Is (μ⁺, μ⁺, p̄) bound?

With rounded mass ratios and Coulomb forces alone, (μ⁺, μ⁺, p̄) has masses 1, 1 and 9 and charges 1, 1 and −1. In the 3D continuum (ħ = 1),
H = p₁²/2 + p₂²/2 + p₃²/18 + 1/r₁₂ − 1/r₁₃ − 1/r₂₃.
E is the bottom of the spectrum at zero total momentum, with no exchange symmetry imposed.

Final and intermediate bounds are rounded outwards (lower ones down, upper ones up), with their coefficients rounded in the safe direction and the limit on ε down. Percentages come from the printed numbers.

1. The threshold. The atom 13 has reduced mass 0.9 and energy −0.45, so binding means E < −0.45.

2. One exponential. Any state's mean energy bounds E from above. Put r₁₂ = x + y, r₁₃ = x + z, r₂₃ = y + z, with volume r₁₂r₁₃r₂₃ dx dy dz. For the weight exp(−αx − βy − γz), let Π = αβγ. In units of 1/Π³, the overlap (the integral of 1) is 2(α + β + γ)(αβ + αγ + βγ) − 4Π, and the integral of 1/r₁₂ is 2α²β² + (α + β + γ)Π. By parts, ψ = e^(−F) has ⟨p²⟩ = ⟨∇²F⟩/2. Between two exponentials with exponents a, b and a′, b′ at a particle, its p² gives (a + b)(a′ + b′) − (ab′ + a′b)(1 − cos θ), with θ the angle there, and the integral of 1 − cos θ₁ is 4α²(β + γ). Take ψ = exp(r₁₂/2 − 2r₁₃ − 2r₂₃).
ψ² has (α, β, γ) = (3, 3, 8), Π = 72 and overlap 2·14·57 − 4·72 = 1308. 1/r₁₂ gives 2·9² + 1008 = 1170, 1/r₁₃ gives 2·24² + 1008 = 2160 and 1/r₂₃ gives 2·24² + 1008 = 2160.
Then p₁² gives −(1/2)·1170 + 2·2160 = 3735, p₂² gives −(1/2)·1170 + 2·2160 = 3735 and p₃² gives 2·2160 + 2·2160 = 8640. The kinetic energy is (1/2)·3735 + (1/2)·3735 + (1/18)·8640 = 4215 and the net attraction is −1170 + 2160 + 2160 = 3150.
Multiplying the exponents by λ gives ⟨H⟩ ≤ 3.22248λ² − 2.40825λ. At λ ≈ 0.3737, E ≤ −2.40825²/(4·3.22248) ≤ −0.44993. That is 0.016% above −0.45.

3. Two exponentials. Take ψ = φ + χ, with φ = exp(r₁₂ − 9r₁₃ − 4r₂₃) and χ = exp(r₁₂ − 4r₁₃ − 9r₂₃).
φ² has (α, β, γ) = (16, 6, 26), Π = 2496 and overlap 2·48·668 − 4·2496 = 54144. 1/r₁₂ gives 2·96² + 119808 = 138240, 1/r₁₃ gives 2·416² + 119808 = 465920 and 1/r₂₃ gives 2·156² + 119808 = 168480.
Then p₁² gives −138240 + 9·465920 = 4055040, p₂² gives −138240 + 4·168480 = 535680 and p₃² gives 9·465920 + 4·168480 = 4867200. The kinetic energy is (1/2)·4055040 + (1/2)·535680 + (1/18)·4867200 = 2565760 and the net attraction is −138240 + 465920 + 168480 = 496160.
φχ has (α, β, γ) = (11, 11, 26), Π = 3146 and overlap 2·48·693 − 4·3146 = 53944. 1/r₁₂ gives 2·121² + 151008 = 180290, 1/r₁₃ gives 2·286² + 151008 = 314600 and 1/r₂₃ gives 2·286² + 151008 = 314600. The three 1 − cos θ give 17908, 17908 and 59488.
Then p₁² gives 24·53944 + 13·17908 = 1527460, p₂² gives 24·53944 + 13·17908 = 1527460 and p₃² gives 169·53944 − 97·59488 = 3346200. The kinetic energy is (1/2)·1527460 + (1/2)·1527460 + (1/18)·3346200 = 1713360 and the net attraction is −180290 + 314600 + 314600 = 448910.
χ² mirrors φ², so φχ counts with the relative weight (96/121)³ ≈ 0.4994104. The sums are about 81084.2 for the norm, 3421430 for the kinetic energy and 720350 for the attraction.
Multiplying the exponents by λ gives ⟨H⟩ ≤ 42.1961λ² − 8.88397λ. At λ ≈ 0.1053, E ≤ −8.88397²/(4·42.1961) ≤ −0.46760.

4. Bazley's lower bound. Dropping p₃²/18 leaves the masses 1 and 1 around a fixed centre. Without 1/r₁₂ the ground state is exp(−r₁₃ − r₂₃), at −1/2 − 1/2 = −1, and the next level is 3/8 higher. The bare ground state has ⟨r₁₂⟩ = 35/16, so by Cauchy–Schwarz 1/r₁₂ is at least 1/(35/16) times its projector. That lifts this one state and leaves the next level where it is.
E ≥ −1 + min(1/(35/16), 3/8) = −0.625.

Result: −0.625 ≤ E ≤ −0.46760. The system is bound by at least 0.46760 − 0.45 = 0.0176, or about 3.9% of the atom's binding energy, which step 2's state missed. A large basis gives −0.47253 (uncertified), so the proof finds about 78% of the binding.
Step 3's state has ⟨1/r₁₂⟩ ≤ 0.297, ⟨1/r₁₃⟩ ≈ 0.616 and ⟨1/r₂₃⟩ ≈ 0.616. So it stays below −0.45 while the coefficient of 1/r₁₂ is under 1 + 0.0176/0.297 ≥ 1.059. Its symmetry also makes ⟨H⟩ the same for the inverse masses 1 ± ε, whose threshold is −(1/2)/(10/9 − ε). Since 10/9 − (1/2)/0.46760 > 0.041, those bind for all ε ≤ 0.041.